Three-index conditions on a few orbitals: triplet cyclopentane-1,3-diyl (C₅H₈), (8e, 8o)

The model geometry, chosen for the triplet, is C2v, with these bond lengths in Å: C1–C2, C2–C3 1.48; C1–C5, C3–C4 1.48; C4–C5 1.54; C1–H1, C3–H4 1.07; C2–H2, C2–H3 1.11; C4–H5, C4–H6, C5–H7, C5–H8 1.10. Angles: C3–C2–C1 104°, H2–C2–C1 112°, H1–C1–C2 124°, H7–C5–C1 111°. Dihedrals: H7–C5–C1–C2 121°, C3–C2–C1–C5 0°, H2–C2–C1–C5 about −121°, H1–C1–C2–C3 180°. H is the Coulomb Hamiltonian of 8 electrons in the 8 natural orbitals of a ³B₂ CASSCF/6-31G solution, with 15 inner orbitals (7 a₁, 1 a₂, 2 b₁, 5 b₂) kept full. This finite model is defined by its integrals in double precision, and its lower bounds say nothing about the continuum.

Orbitals (C2v labels; main atomic weights):
1 (a₁): σ(C–C); C4/C5 2p 45%, C1/C3 2p 25%
2 (b₂): σ(C3–C4, C1–C5); C4/C5 2p 38%, C1/C3 2p 36%
3 (a₁): σ(C4–C5); C4/C5 2p 81%, C1/C3 2p 11%
4 (b₁): nonbonding; C1/C3 2p 86%, H2/H3 1s 9%
5 (a₂): nonbonding; C1/C3 2p 95%
6 (b₂): σ*(C4–C5); C4/C5 2p 72%, C4/C5 2s 25%
7 (a₁): σ*(C3–C4, C1–C5); C1/C3 2p 32%, C4/C5 2p 31%, C1/C3 2s 20%
8 (b₂): σ*(C3–C4, C1–C5); C4/C5 2p 39%, C1/C3 2p 24%, C1/C3 2s 22%

The determinant Φ with occupations |22211000⟩ and unpaired spins up lies at −193.8270 hartree. E is H's lowest triplet eigenvalue, in millihartree (mEh) from there, and −E will be called the correlation energy. On which orbitals must T1 and T2′ be imposed to mend the DQG lower bound?

Energy bounds are rounded outwards (lower ones down, upper ones up). The gaps and percentages that follow come from the printed numbers.

⟨H⟩ is linear in the one- and two-electron density matrices (the moments), so its minimum under conditions that every state obeys is a lower bound, here certified in interval arithmetic. The minimizing moments are called the optimum. With annihilators a, occupations n = a†a and their total N, ⟨B†B⟩ ≥ 0 for any linear combination B of monomials aa (D), a†a† (Q) or a†a (G). For aaa (T1) or a†aa (T2), the three-electron terms cancel in ⟨B†B + BB†⟩ ≥ 0. T2′ is ⟨B†B + CC†⟩ ≥ 0, where C is of type a†aa and B adds single annihilators to it. With S_z = S = 1, the sum rules are ⟨X(N↑ − 5)⟩ = ⟨X(N↓ − 3)⟩ = ⟨XS₊⟩ = 0 for X = 1 or a†a.

Full CI (596 ³B₂ functions) gives a state Ψ with the leading weights |22211000⟩ 0.970, |22011200⟩ 0.0053, |11211011⟩ 0.0043, |21111011⟩ 0.0026, |12111200⟩ 0.0024, |20211002⟩ 0.0020 and occupations 1.984, 1.982, 1.978, 1.000, 1.000, 0.020, 0.018, 0.018. Ψ proves E ≤ −52.5338 and is numerically exact, so a lower bound's gap to that is its own slack. DQG gives E ≥ −55.93 in 0.5 s, a gap of 3.3962 mEh, or 6.5% of the correlation energy.

Restricted to k orbitals, T1 and T2′ are matrices with one row for each operator, or C(2k,3) + 2k C(2k,2) + 2k rows. The DQG optimum, with (uncertified) occupations 1.983, 1.980, 1.977, 1.000, 1.000, 0.022, 0.020, 0.019, violates them by over 10⁻⁵ on 1 of the 28 pairs, 17 of the 56 triples and 52 of the 70 quadruples of orbitals. An eigenvalue is the least value of a condition's mean square over B with coefficients of norm 1. Each line below adds the conditions on one of the most violated sets to DQG, or on all sets of a size at once, as separate matrices.
orbitals | rows | lowest eigenvalue | E ≥ | DQG gap closed
{4,5} | 32 | −0.00002 | −55.93 | 0%
{1,3,6} | 116 | −0.0011 | −55.84 | 2.7%
{3,7,8} | 116 | −0.00089 | −55.93 | 0%
{3,6,8} | 116 | −0.00088 | −55.89 | 1.2%
{1,3,6,8} | 288 | −0.0024 | −55.15 | 23%
{1,3,7,8} | 288 | −0.0016 | −55.93 | 0%
{3,6,7,8} | 288 | −0.0015 | −55.81 | 3.5%
{2,3,7,8} | 288 | −0.0014 | −55.93 | 0%
all pairs | 896 | – | −55.93 | 0%
all triples | 6496 | – | −55.74 | 5.6%

Now grow the best of those quadruples, 1 [σ(C–C)], 3 [σ(C4–C5)], 6 [σ*(C4–C5)] and 8 [σ*(C3–C4, C1–C5)], by adding each time the orbital that exposes the lowest eigenvalue. The DQG optimum violates T1 on the set. Take B₁ = a₆↓a₆↑a₃↓, B₂ = a₈↑a₆↓a₁↓ and B₃ = a₈↑a₆↓a₃↓ (braces are anticommutators).
rounded mean of | Ψ | DQG
{B₁†, B₁} = n₃↓n₆↑n₆↓ + (1−n₃↓)(1−n₆↑)(1−n₆↓) = 1 − n₃↓ − n₆↑ − n₆↓ + n₃↓n₆↑ + n₃↓n₆↓ + n₆↑n₆↓ | 0.0052 | 0.0043
{B₂†, B₂} = n₁↓n₆↓n₈↑ + (1−n₁↓)(1−n₆↓)(1−n₈↑) | 0.0037 | 0.0042
{B₃†, B₃} = n₃↓n₆↓n₈↑ + (1−n₃↓)(1−n₆↓)(1−n₈↑) | 0.0025 | 0.0013
{B₁†, B₂} = −[n₆↓ + (1−n₆↓)]a†₃↓a†₆↑a₈↑a₁↓ = −a†₃↓a†₆↑a₈↑a₁↓ | −0.0003 | 0.0002
{B₁†, B₃} = −[n₃↓n₆↓ − (1−n₃↓)(1−n₆↓)]a†₆↑a₈↑ = (1 − n₃↓ − n₆↓)a†₆↑a₈↑ | 0.0010 | 0.0021
{B₂†, B₃} = [n₆↓n₈↑ − (1−n₆↓)(1−n₈↑)]a†₁↓a₃↓ = −(1 − n₆↓ − n₈↑)a†₁↓a₃↓ | 0.0026 | 0.0023
For B = B₁ + B₂ − 2B₃, the last column gives ⟨B†B + BB†⟩ = 0.0043 + 0.0042 + 4×0.0013 + 2×0.0002 − 4×0.0021 − 4×0.0023 = −0.0035, against 0.0039 in Ψ.
The DQG optimum violates T2′ on the set. Take B₁ = a†₈↓a₆↑a₃↑ and B₂ = a†₆↓a₆↑a₃↑.
rounded mean of | Ψ | DQG
{B₁†, B₁} = n₃↑n₆↑(1−n₈↓) + (1−n₃↑)(1−n₆↑)n₈↓ = n₈↓ + n₃↑n₆↑ − n₃↑n₈↓ − n₆↑n₈↓ | 0.0034 | 0.0030
{B₂†, B₂} = n₃↑n₆↑(1−n₆↓) + (1−n₃↑)(1−n₆↑)n₆↓ | 0.0008 | 0.0006
{B₁†, B₂} = −[n₃↑n₆↑ − (1−n₃↑)(1−n₆↑)]a†₆↓a₈↓ = (1 − n₃↑ − n₆↑)a†₆↓a₈↓ | 0.0010 | 0.0021
In the last column the cross term's size exceeds the Cauchy–Schwarz limit √(0.0030×0.0006) = 0.0013. For B = B₁ − 2B₂, ⟨B†B + BB†⟩ = 0.0030 + 4×0.0006 − 4×0.0021 = −0.0030, against 0.0026 in Ψ. With 288 rows on {1,3,6,8} (0.6 s), E ≥ −55.15: 23% of the DQG gap is closed.

Adding orbital 2, 4, 5 or 7 would expose an eigenvalue of −0.0039, −0.0011, −0.00063 or −0.0021, so 2 [σ(C3–C4, C1–C5)] is next. The previous optimum violates T1 on the enlarged set. Take B₁ = a₆↑a₂↑a₁↑, B₂ = a₆↑a₃↑a₂↑ and B₃ = a₈↑a₂↑a₁↑.
rounded mean of | Ψ | optimum
{B₁†, B₁} = n₁↑n₂↑n₆↑ + (1−n₁↑)(1−n₂↑)(1−n₆↑) = 1 − n₁↑ − n₂↑ − n₆↑ + n₁↑n₂↑ + n₁↑n₆↑ + n₂↑n₆↑ | 0.00733 | 0.00848
{B₂†, B₂} = n₂↑n₃↑n₆↑ + (1−n₂↑)(1−n₃↑)(1−n₆↑) | 0.00224 | 0.00320
{B₃†, B₃} = n₁↑n₂↑n₈↑ + (1−n₁↑)(1−n₂↑)(1−n₈↑) | 0.00250 | 0.00158
{B₁†, B₂} = −[n₂↑n₆↑ − (1−n₂↑)(1−n₆↑)]a†₁↑a₃↑ = (1 − n₂↑ − n₆↑)a†₁↑a₃↑ | −0.00388 | −0.00484
{B₁†, B₃} = [n₁↑n₂↑ − (1−n₁↑)(1−n₂↑)]a†₆↑a₈↑ = −(1 − n₁↑ − n₂↑)a†₆↑a₈↑ | 0.00182 | 0.00332
{B₂†, B₃} = −[n₂↑ + (1−n₂↑)]a†₃↑a†₆↑a₈↑a₁↑ = −a†₃↑a†₆↑a₈↑a₁↑ | −0.00092 | −0.00110
For B = B₁ + B₂ − B₃, the last column gives ⟨B†B + BB†⟩ = 0.00848 + 0.00320 + 0.00158 − 2×0.00484 − 2×0.00332 + 2×0.00110 = −0.00086, against 0.00251 in Ψ.
The previous optimum violates T2′ on the enlarged set. Take B₁ = a†₂↓a₆↑a₁↑ and B₂ = a†₂↓a₆↑a₃↑.
rounded mean of | Ψ | optimum
{B₁†, B₁} = n₁↑(1−n₂↓)n₆↑ + (1−n₁↑)n₂↓(1−n₆↑) = n₂↓ − n₁↑n₂↓ + n₁↑n₆↑ − n₂↓n₆↑ | 0.0030 | 0.0043
{B₂†, B₂} = (1−n₂↓)n₃↑n₆↑ + n₂↓(1−n₃↑)(1−n₆↑) | 0.0019 | 0.0011
{B₁†, B₂} = [(1−n₂↓)n₆↑ − n₂↓(1−n₆↑)]a†₁↑a₃↑ = −(n₂↓ − n₆↑)a†₁↑a₃↑ | 0.0021 | 0.0031
In the last column the cross term's size exceeds the Cauchy–Schwarz limit √(0.0043×0.0011) = 0.0022. For B = B₁ − 2B₂, ⟨B†B + BB†⟩ = 0.0043 + 4×0.0011 − 4×0.0031 = −0.0037, against 0.0022 in Ψ. With 580 rows on {1,2,3,6,8} (0.9 s), E ≥ −54.76: 34% of the DQG gap is closed.

Adding orbital 4, 5 or 7 would expose an eigenvalue of −0.00027, −0.00050 or −0.0027, so 7 [σ*(C3–C4, C1–C5)] is next. The previous optimum violates T1 on the enlarged set. Take B₁ = a₈↓a₇↑a₃↓, B₂ = a₈↓a₇↑a₁↓ and B₃ = a₈↓a₈↑a₂↓.
rounded mean of | Ψ | optimum
{B₁†, B₁} = n₃↓n₇↑n₈↓ + (1−n₃↓)(1−n₇↑)(1−n₈↓) = 1 − n₃↓ − n₇↑ − n₈↓ + n₃↓n₇↑ + n₃↓n₈↓ + n₇↑n₈↓ | 0.01128 | 0.00974
{B₂†, B₂} = n₁↓n₇↑n₈↓ + (1−n₁↓)(1−n₇↑)(1−n₈↓) | 0.00649 | 0.00531
{B₃†, B₃} = n₂↓n₈↑n₈↓ + (1−n₂↓)(1−n₈↑)(1−n₈↓) | 0.00457 | 0.00404
{B₁†, B₂} = [n₇↑n₈↓ − (1−n₇↑)(1−n₈↓)]a†₃↓a₁↓ = −(1 − n₇↑ − n₈↓)a†₃↓a₁↓ | −0.00300 | −0.00383
{B₁†, B₃} = [n₈↓ + (1−n₈↓)]a†₃↓a†₇↑a₈↑a₂↓ = a†₃↓a†₇↑a₈↑a₂↓ | −0.00258 | −0.00190
{B₂†, B₃} = [n₈↓ + (1−n₈↓)]a†₁↓a†₇↑a₈↑a₂↓ = a†₁↓a†₇↑a₈↑a₂↓ | −0.00345 | −0.00340
For B = B₁ + 2B₂ + 2B₃, the last column gives ⟨B†B + BB†⟩ = 0.00974 + 4×0.00531 + 4×0.00404 − 4×0.00383 − 4×0.00190 − 8×0.00340 = −0.00298, against 0.00560 in Ψ.
The previous optimum violates T2′ on the enlarged set. Take B₁ = a†₃↓a₇↑a₆↑, B₂ = a†₇↓a₆↑a₁↑ and B₃ = a†₇↓a₆↑a₃↑.
rounded mean of | Ψ | optimum
{B₁†, B₁} = (1−n₃↓)n₆↑n₇↑ + n₃↓(1−n₆↑)(1−n₇↑) = n₃↓ − n₃↓n₆↑ − n₃↓n₇↑ + n₆↑n₇↑ | 0.97788 | 0.97957
{B₂†, B₂} = n₁↑n₆↑(1−n₇↓) + (1−n₁↑)(1−n₆↑)n₇↓ | 0.00918 | 0.00941
{B₃†, B₃} = n₃↑n₆↑(1−n₇↓) + (1−n₃↑)(1−n₆↑)n₇↓ | 0.00359 | 0.00345
{B₁†, B₂} = [n₆↑ + (1−n₆↑)]a†₇↑a†₇↓a₃↓a₁↑ = a†₇↑a†₇↓a₃↓a₁↑ | −0.01824 | −0.01523
{B₁†, B₃} = [n₆↑ + (1−n₆↑)]a†₇↑a†₇↓a₃↓a₃↑ = a†₇↑a†₇↓a₃↓a₃↑ | −0.02385 | −0.03182
{B₂†, B₃} = [n₆↑(1−n₇↓) − (1−n₆↑)n₇↓]a†₁↑a₃↑ = (n₆↑ − n₇↓)a†₁↑a₃↑ | 0.00534 | 0.00558
For B = B₁ − 15B₂ + 28B₃, the last column gives ⟨B†B + BB†⟩ = 0.97957 + 225×0.00941 + 784×0.00345 + 30×0.01523 − 56×0.03182 − 840×0.00558 = −0.21060, against 0.58394 in Ψ. With 1,024 rows on {1,2,3,6,7,8} (2.2 s), E ≥ −52.763: 93% of the DQG gap is closed.

Adding orbital 4 or 5 would expose an eigenvalue of −0.00017 or −0.00019, so 5 [nonbonding] is next. With 1,652 rows on {1,2,3,5,6,7,8} (3.1 s), E ≥ −52.744: 94% of the DQG gap is closed.

Orbital 4 [nonbonding] comes last. With 2,496 rows on {1,2,3,4,5,6,7,8} (6.9 s), E ≥ −52.5834: 99% of the DQG gap is closed, and 0.0496 mEh (0.094% of the correlation energy) is left.

Leaving one orbital out loses part of the full gain, from DQG to T1 and T2′ on all orbitals:
orbital | occupation in Ψ | E ≥ | share of the full gain lost
1 [σ(C–C)] | 1.984 | −55.11 | 75%
2 [σ(C3–C4, C1–C5)] | 1.982 | −54.56 | 59%
3 [σ(C4–C5)] | 1.978 | −55.16 | 77%
4 [nonbonding] | 1.000 | −52.744 | 4.8%
5 [nonbonding] | 1.000 | −52.747 | 4.9%
6 [σ*(C4–C5)] | 0.020 | −54.85 | 68%
7 [σ*(C3–C4, C1–C5)] | 0.018 | −54.62 | 61%
8 [σ*(C3–C4, C1–C5)] | 0.018 | −54.72 | 64%

So 6 of the 8 orbitals, with 41% of the rows, bring 95% of what all 8 gain.